Be³⁺ in a spherical cavity: Temple and Lehmann bounds

In atomic units, H = −½∇² − 4/r acts in the 3D continuum region r < 0.5, with ψ = 0 at r = 0.5. Enclose E, the second level with ℓ = 0. Levels are counted within that sector.

Bounds, including intermediate ones, are rounded outwards (lower ones down, upper ones up). Gaps and percentages come from the printed numbers.

If E < ρ ≤ E₃, the third level, then (H − E)(H − ρ) ≥ 0. That gives Temple's E ≥ ⟨H⟩ − variance/(ρ − ⟨H⟩) whenever ⟨H⟩ < ρ. Removing the wall at r = 0.5 lowers every level, to the Coulomb level n = 3, so E₃ ≥ −4²/(2·3²) ≥ −0.8889. A share 0.21 of the kinetic energy holds −4/r above its level n = 1, −8/0.21. The other 0.79 sees the empty cavity, whose third level exceeds 177.6, so E₃ ≥ 0.79·177.6 − 8/0.21 ≥ 102.2. The tangent 4/r ≤ (3/32)/r² + 128/3 turns the empty cavity's Bessel order 1/2 into 1/4. That function's third positive zero exceeds 9.042, so E₃ ≥ 9.042²/0.5 − 128/3 ≥ 120.8. Rounding down, take ρ = 120.

Put r = ½x and write the radial function as f(x). On 0 < x < 1,
  Hf = [−2x f″ − 4f′ − 8f]/x.
The measure is x² dx, and f needs f(1) = 0. The first four basis functions are
  f₁ = 1 − x,  Hf₁ = −4/x + 8
  f₂ = x − x²,  Hf₂ = −4/x + 4 + 8x
  f₃ = x² − x³,  Hf₃ = −12 + 16x + 8x²
  f₄ = x³ − x⁴,  Hf₄ = −24x + 32x² + 8x³
i, j | ⟨fᵢ, fⱼ⟩ | ⟨fᵢ, Hfⱼ⟩ | ⟨Hfᵢ, Hfⱼ⟩
1, 1 | 1/30 | 0 | 16/3
1, 2 | 1/60 | 1/15 | 8
2, 2 | 1/105 | 2/15 | 64/5
1, 3 | 1/105 | 1/15 | 112/15
2, 3 | 1/168 | 13/105 | 40/3
3, 3 | 1/252 | 13/105 | 1744/105
1, 4 | 1/168 | 2/35 | 112/15
2, 4 | 1/252 | 11/105 | 488/35
3, 4 | 1/360 | 1/9 | 1952/105
4, 4 | 1/495 | 11/105 | 6848/315

The 2×2 secular equation ε² − 56ε − 112 = 0 has roots −1.9332 and 57.934 (rounded up), so E ≤ 57.934. Lehmann's vector, which maximizes the Temple bound, is near
  f = 4f₁ − 9f₂ = 4 − 13x + 9x²,
  Hf = 20/x − 4 − 72x,
with ⟨H⟩ = 630/11 ≈ 57.27 and variance 1933. Subtracting 1933/62.73 ≈ 30.81 gives E ≥ 26.4.
The 3×3 secular equation ε³ − 224ε² + 8960ε + 18816 = 0 has roots −1.9991, 55.060 and 170.95 (rounded up), so E ≤ 55.060. Lehmann's vector is near
  f = 5f₁ − 14f₂ + 6f₃ = 5 − 19x + 20x² − 6x³,
  Hf = 36/x − 88 − 16x + 48x²,
with ⟨H⟩ = 936/17 ≈ 55.06 and variance 1021. Subtracting 1021/64.94 ≈ 15.72 gives E ≥ 39.3.
The 4×4 secular equation ε⁴ − 576ε³ + 86400ε² − 3001344ε − 6352896 = 0 has roots −1.9999, 53.310, 166.22 and 358.48 (rounded up), so E ≤ 53.310. Lehmann's vector is near
  f = 4f₁ − 4f₂ − 17f₃ + 14f₄ = 4 − 8x − 13x² + 31x³ − 14x⁴,
  Hf = 220 − 640x + 312x² + 112x³,
with ⟨H⟩ = 81268/1517 ≈ 53.5715 and variance 42.155. Subtracting 42.155/66.429 ≈ 0.6346 gives E ≥ 52.936.

More polynomials close the gap, which is given relative to Δ = E₃ − E ≈ 95.8:
functions | Ritz upper | Temple with Ritz's vector | Lehmann lower | gap/Δ | seconds
2 | 58 | 26 | 26 | 0.33 | 0.002
3 | 56 | 39 | 39 | 0.18 | 0.003
4 | 53.31 | 52.07 | 52.95 | 0.0038 | 0.003
5 | 53.248 | 53.048 | 53.172 | 7.9e-4 | 0.005
7 | 53.24016 | 53.23971 | 53.23999 | 1.8e-6 | 0.008
9 | 53.240146507 | 53.240146221 | 53.240146414 | 9.7e-10 | 0.01

The lower bound that each floor gives, with four functions (the last is min Hψ/ψ for a polynomial with two nodes):
floor | ρ | Lehmann
free atom | −0.8889 | no bound
shared kinetic energy | 102.2 | 52.753
inverse-square tangent | 120.8 | 52.966
local energy | 149 | 53.147
At ρ = 120, raising the lower bound from 52.95 to 53.240146414 closes 81% of the 4-function gap.

Local-energy bounds on the same level with ∂ψ/∂r = −σψ at r = 0.5:
σ | lower | upper
0 | 16.220 | 16.221
2 | 20.933 | 20.934
20 | 41.673 | 41.674
∞ (ψ = 0) | 53.240 | 53.241